Building a superpotential for a Coulomb-plus-two-thirds-power potential for charmonium, one function at a time

In the continuum in three dimensions, H = −0.625∇² + V(r), in GeV and GeV⁻¹, for two quarks of mass 1.6, with V(r) = −0.4/r + 0.4r^(2/3). Bound the lowest level E with ℓ = 0 and with ℓ = 1 by factorizing H. Errors are relative to the kinetic energy.

Bounds are rounded outwards (lower ones down, upper ones up). Errors come from the printed numbers, unless stated otherwise.

For ℓ = 0 and any φ(r), let A = d/dr − 1/r + φ. On reduced radial functions H = 0.625A†A + L, where L = V + 0.625(φ′ + 2φ/r − φ²), so E ≥ inf L (Barta), as A†A ≥ 0. If the solution of Au = 0 has a finite norm and energy, it gives the upper bound ⟨L⟩. Maximizing inf L is a convex problem. Of 28 candidate terms, each step adds the one that does best and can be rounded and proved in interval arithmetic, with near ties going to the shorter formula. A few of the others, picked by rank, are compared with it, using unrounded and uncertified optima. The tables give each step's bounds, L at a few radii, and the time to round and prove the lower bound. Errors are measured from the middle of the node count's interval.

1. Alone, a constant leaves an error of 33%. Using 1/(5 + r) instead would make it 1.6 times as large, and using e^(−0.2r) instead would make it 1.8 times as large. With φ = 0.7, L = 0.475/r − 0.30625 + 0.4r^(2/3) ≥ 0.533, tightest at r ≈ 1.4. Here u = r exp(−0.7r).
2. Adding 1/(5 + r) removes 98% of the error. That gain would be 97% as large with e^(−0.2r), 90% with r e^(−0.04r²) and under 1% with 1/r. With φ = 1.82 − 7.421/(5 + r), L = 1.875/r − 2.07025 + 0.4r^(2/3) − 9.27625/(r(5 + r)) + 16.882775/(5 + r) − 29.781400625/(5 + r)² ≥ 0.6432, tightest at r ≈ 0.55 and 2.3. Here u = r (5 + r)^(7.421) exp(−1.82r).
3. Adding r/(25 + r²) removes 68% of the error. That gain would be 98% as large with r e^(−0.04r²), 14% with 1/(2 + r) and under 1% with 1/r. With φ = 2.23 − 9.51/(5 + r) − 1.595r/(25 + r²), L = 2.3875/r − 3.1080625 + 0.4r^(2/3) − 11.8875/(r(5 + r)) + 26.509125/(5 + r) − 2.990625/(25 + r²) + 4.4460625r/(25 + r²) − 50.5813125/(5 + r)² − 18.9605625r/((5 + r)(25 + r²)) + 0.403734375r²/(25 + r²)² ≥ 0.64489, tightest at r ≈ 0.37 and 1.9.
4. Adding r e^(−0.25r²) removes 68% of the error. That gain would be 92% as large with r/√(4 + r²). With φ = 2.19 − 9.294/(5 + r) − 1.425r/(25 + r²) − 0.00319r e^(−0.25r²), φ′ = 9.294/(5 + r)² + 1.425(5 + r)(r − 5)/(25 + r²)² + 0.001595(r² − 2)e^(−0.25r²) and L ≥ 0.64544, tightest at r ≈ 0.61 and 1.9.
5. Adding r e^(−2r) removes 73% of the error. That gain would be 77% as large with r/√(0.25 + r²). With φ = 2.16 − 9.183/(5 + r) − 1.2535r/(25 + r²) − 0.00161r e^(−0.25r²) + 0.0234r e^(−2r), φ′ = 9.183/(5 + r)² + 1.2535(5 + r)(r − 5)/(25 + r²)² + 0.000805(r² − 2)e^(−0.25r²) + 0.0234(1 − 2r)e^(−2r) and L ≥ 0.645626, tightest at r ≈ 1.5 and 3.2.

A validated node count gives 0.645695060 < E < 0.645695062, with a kinetic energy near 0.343.
step | lower | error | upper | error | L(0.3) | L(0.95) | L(1.8) | L(2.8) | L(5) | time
1 | 0.533 | 33% | 0.668 | 6.5% | 1.456 | 0.580 | 0.550 | 0.658 | 0.958 | 10 ms
2 | 0.6432 | 0.73% | 0.645734 | 0.011% | 0.6501 | 0.6451 | 0.6441 | 0.6442 | 0.6793 | 70 ms
3 | 0.64489 | 0.23% | 0.64569526 | 0.000058% | 0.64539 | 0.64644 | 0.64493 | 0.64586 | 0.64562 | 0.1 s
4 | 0.64544 | 0.074% | 0.64569537 | 0.000090% | 0.64968 | 0.64564 | 0.64545 | 0.64555 | 0.64596 | 0.2 s
5 | 0.645626 | 0.020% | 0.64569519 | 0.000038% | 0.645778 | 0.645674 | 0.645638 | 0.645643 | 0.64722 | 0.4 s

Refitting without one term multiplies the final unrounded error by 130 (a constant), 110 (1/(5 + r)), 17 (r/(25 + r²)), 7.4 (r e^(−0.25r²)) and 3.5 (r e^(−2r)). At step 5 the dual optimum (uncertified), the lowest-energy distribution that these terms can't rule out, puts probabilities 0.078, 0.640 and 0.282 at r ≈ 0.381, 1.47 and 3.22. Its ⟨r⟩ ≈ 1.88 and ⟨V⟩ ≈ 0.302 compare with the true 1.88 and 0.303.

For ℓ = 1, L = V + 0.625(φ′ + 4φ/r − φ²).

1. Alone, a constant leaves an error of 24%. Using 1/(10 + r) instead would make it 1.4 times as large, and using e^(−0.1r) instead would make it 1.5 times as large. With φ = 0.7, L = 1.35/r − 0.30625 + 0.4r^(2/3) ≥ 0.969, tightest at r ≈ 2.6. Here u = r² exp(−0.7r).
2. Adding 1/(10 + r) removes 98% of the error. That gain would be 99.6% as large with e^(−0.2r). With φ = 2.41 − 21.736/(10 + r), L = 5.625/r − 3.6300625 + 0.4r^(2/3) − 54.34/(r(10 + r)) + 65.4797/(10 + r) − 281.69856/(10 + r)² ≥ 1.0533, tightest at r ≈ 2.3 and 5.0. Here u = r² (10 + r)^(21.736) exp(−2.41r).
3. Adding r/(4 + r²) removes 87% of the error. That gain would be 85% as large with e^(−r). With φ = 2.447 − 22.69/(10 + r) + 0.1464r/(4 + r²), L = 5.7175/r − 3.742380625 + 0.4r^(2/3) − 56.725/(r(10 + r)) + 69.4030375/(10 + r) + 0.4575/(4 + r²) − 0.447801r/(4 + r²) − 307.5913125/(10 + r)² + 4.15227r/((10 + r)(4 + r²)) − 0.1963956r²/(4 + r²)² ≥ 1.05463, tightest at r ≈ 2.5 and 4.9.

A validated node count gives 1.054832865 < E < 1.054832867, with a kinetic energy near 0.356.
step | lower | error | upper | error | L(0.8) | L(2) | L(3) | L(4.3) | L(7) | time
1 | 0.969 | 24% | 1.081 | 7.4% | 1.726 | 1.004 | 0.976 | 1.065 | 1.350 | 10 ms
2 | 1.0533 | 0.43% | 1.054854 | 0.0059% | 1.1044 | 1.0536 | 1.0537 | 1.0535 | 1.0576 | 60 ms
3 | 1.05463 | 0.057% | 1.05483315 | 0.000080% | 1.05476 | 1.05479 | 1.05473 | 1.05472 | 1.05797 | 0.2 s

At step 3 the dual optimum (uncertified), the lowest-energy distribution that these terms can't rule out, puts probabilities 0.023, 0.671 and 0.306 at r ≈ 0.774, 2.41 and 4.97. Its ⟨r⟩ ≈ 3.16 and ⟨V⟩ ≈ 0.699 compare with the true 3.15 and 0.699.

These factorizations alone put the excitation energy between 0.40893 and 0.40921.